Testing a trial state with one node for a well between two plateaus

(a) A particle on the line has H = −d²/dx² + V with V = 9 tanh³x + 20 tanh²x (ħ²/2m = 1). E₀ < E₁ < … are its levels. Put t = tanh x ∈ (−1, 1), so that t′ = 1 − t² and V = 9t³ + 20t², which tends to 11 on the left and 29 on the right. The state ψ = (1/3 + t)φ with φ = sech⁴x has as many nodes as the eigenfunction of E₁, and mean energy C. Prove or refute the claim E₁ ≤ C.
(b) A particle on the line has H = −d²/dx² + V with V = 9 tanh³x + 36 tanh²x (ħ²/2m = 1). Put t = tanh x ∈ (−1, 1), so that t′ = 1 − t² and V = 9t³ + 36t², which tends to 27 on the left and 45 on the right. The state ψ = (1/4 + t)φ with φ = sech⁶x has as many nodes as the eigenfunction of E₁, and mean energy C. The rest is as in (a).

Bounds are rounded outwards (lower ones down, upper ones up), and C is rounded towards E₁. Gaps and percentages come from the rounded numbers as printed.

(a) The variational principle covers the trial state only if it is orthogonal to the exact lowest state. Here ψ′/φ = −5t² − 4t/3 + 1. Averaging over the normalized φ², (n + 8)⟨tⁿ⁺¹⟩ = n⟨tⁿ⁻¹⟩, so ⟨t⟩ = 0, ⟨t²⟩ = 1/9, ⟨t³⟩ = 0, ⟨t⁴⟩ = 1/33 and ⟨t⁵⟩ = 0. Then
  norm = ⟨t² + 2t/3 + 1/9⟩ = 1/9 + 1/9 = 2/9
  kinetic = ⟨25t⁴ + 40t³/3 − 74t²/9 − 8t/3 + 1⟩ = 25/33 − 74/81 + 1 = 752/891
  potential = ⟨9t⁵ + 26t⁴ + 43t³/3 + 20t²/9⟩ = 26/33 + 20/81 = 922/891
so C = (752/891 + 922/891)/(2/9) = 93/11 < 8.455.

Let ξ = P exp(−∫W dx) have one node. States that vanish at ξ's node form a subspace of codimension one, on which Barta's argument works on each side, so E₁ ≥ inf U with U = Hξ/ξ = V + W′ − W² + (2WP′ − P″)/P. W is chosen to cancel the pole, and primes mean d/dx. Take P = t + 1/6 and W = t² + 14t/5 + 109/180. Then
  2WP′ − P″ = −2t⁴ − 38t³/5 + 71t²/90 + 38t/5 + 109/90 = (−2t³ − 109t²/15 + 2t + 109/15)(t + 1/6)
  V + W′ − W² = −t⁴ + 7t³/5 + 3667t²/450 − 313t/225 + 78839/32400
  U = −t⁴ − 3t³/5 + 397t²/450 + 137t/225 + 314279/32400
  U − 153/16 = (t + 1)[(1 − t)[(t + 3/10)² + 1/36] + 2/225] + 7/648 ≥ 0
so E₁ ≥ 153/16 > 9.562. That exceeds C, so the claim is false.

A second Ritz value is always an upper bound. Take φ = e^(−x) (sech x)^(5/2) and the orthogonal χ = (t + 2/5)φ. Matrix elements are taken as (g, Hh) = ∫(g′h′ + Vgh). Averaging over the normalized φ², (n + 5)⟨tⁿ⁺¹⟩ = n⟨tⁿ⁻¹⟩ − 2⟨tⁿ⟩, so ⟨t⟩ = −2/5, ⟨t²⟩ = 3/10, ⟨t³⟩ = −1/5, ⟨t⁴⟩ = 13/80 and ⟨t⁵⟩ = −1/8. Then
  (φ, Hφ) = ⟨9t³ + 105t²/4 + 5t + 1⟩ = −9/5 + 63/8 − 2 + 1 = 203/40
  (φ, Hχ) = ⟨9t⁴ + 647t³/20 + 33t²/2 + t/2 − 3/5⟩ = 117/80 − 647/100 + 99/20 − 1/5 − 3/5 = −343/400
  (χ, Hχ) = ⟨9t⁵ + 789t⁴/20 + 786t³/25 + 3t² − 12t/5 + 9/25⟩ = −9/8 + 10257/1600 − 786/125 + 9/10 + 24/25 + 9/25 = 9741/8000
  ‖χ‖² = ⟨t² + 4t/5 + 4/25⟩ = 3/10 − 8/25 + 4/25 = 7/50
The Ritz values solve (E − 203/40)(E − 9741/1120) = 16807/3200, so E₀ ≤ 3085/448 − √((4057/2240)² + 16807/3200) < 3.966 and E₁ ≤ 3085/448 + √((4057/2240)² + 16807/3200) < 9.808.

So 9.562 ≤ E₁ ≤ 9.808, a gap of 4.2% of the spacing E₁ − E₀ (5.87). Numerically (uncertified) E₁ ≈ 9.7374. On the same scale the lower bound misses it by 3.0%, and the upper by 1.2%.

(b) Here ψ′/φ = −7t² − 3t/2 + 1. Averaging over the normalized φ², (n + 12)⟨tⁿ⁺¹⟩ = n⟨tⁿ⁻¹⟩, so ⟨t⟩ = 0, ⟨t²⟩ = 1/13, ⟨t³⟩ = 0, ⟨t⁴⟩ = 1/65 and ⟨t⁵⟩ = 0. Then
  norm = ⟨t² + t/2 + 1/16⟩ = 1/13 + 1/16 = 29/208
  kinetic = ⟨49t⁴ + 21t³ − 47t²/4 − 3t + 1⟩ = 49/65 − 47/52 + 1 = 17/20
  potential = ⟨9t⁵ + 81t⁴/2 + 297t³/16 + 9t²/4⟩ = 81/130 + 9/52 = 207/260
so C = (17/20 + 207/260)/(29/208) = 1712/145 < 11.807.

The Rosen–Morse potential V₀ = 30t² + 10t/3 has levels eₙ = 30 − (5 − n)² − (25/9)/(5 − n)² while 5 − n > √15/3, and a continuum from 80/3. Since
  V − V₀ + 3/8 = 9t³ + 6t² − 10t/3 + 3/8 = (t − 1/5)²(9t + 8542/915) + (242/915)(t + 17/220)² ≥ 0
min–max gives E₁ ≥ 1991/144 − 3/8 = 1937/144. That exceeds C, so the claim is false.

Take φ = e^(−x/2) (sech x)^(9/2) and the orthogonal χ = (t + 1/9)φ. Averaging over the normalized φ², (n + 9)⟨tⁿ⁺¹⟩ = n⟨tⁿ⁻¹⟩ − ⟨tⁿ⟩, so ⟨t⟩ = −1/9, ⟨t²⟩ = 1/9, ⟨t³⟩ = −1/33, ⟨t⁴⟩ = 1/33 and ⟨t⁵⟩ = −5/429. Then
  (φ, Hφ) = ⟨9t³ + 225t²/4 + 9t/2 + 1/4⟩ = −3/11 + 25/4 − 1/2 + 1/4 = 63/11
  (φ, Hχ) = ⟨9t⁴ + 247t³/4 + 45t²/4 − 15t/4 − 17/36⟩ = 3/11 − 247/132 + 5/4 + 5/12 − 17/36 = −40/99
  (χ, Hχ) = ⟨9t⁵ + 273t⁴/4 + 172t³/9 − 161t²/18 − 17t/9 + 289/324⟩ = −15/143 + 91/44 − 172/297 − 161/162 + 17/81 + 289/324 = 17284/11583
  ‖χ‖² = ⟨t² + 2t/9 + 1/81⟩ = 1/9 − 2/81 + 1/81 = 8/81
The Ritz values solve (E − 63/11)(E − 4321/286) = 200/121, so E₀ ≤ 5959/572 − √((2683/572)² + 200/121) < 5.555 and E₁ ≤ 5959/572 + √((2683/572)² + 200/121) < 15.282.

So 13.451 ≤ E₁ ≤ 15.282, a gap of 19% of the spacing E₁ − E₀ (9.77). Numerically (uncertified) E₁ ≈ 15.2516. On the same scale the lower bound misses it by 18%, and the upper by 0.31%.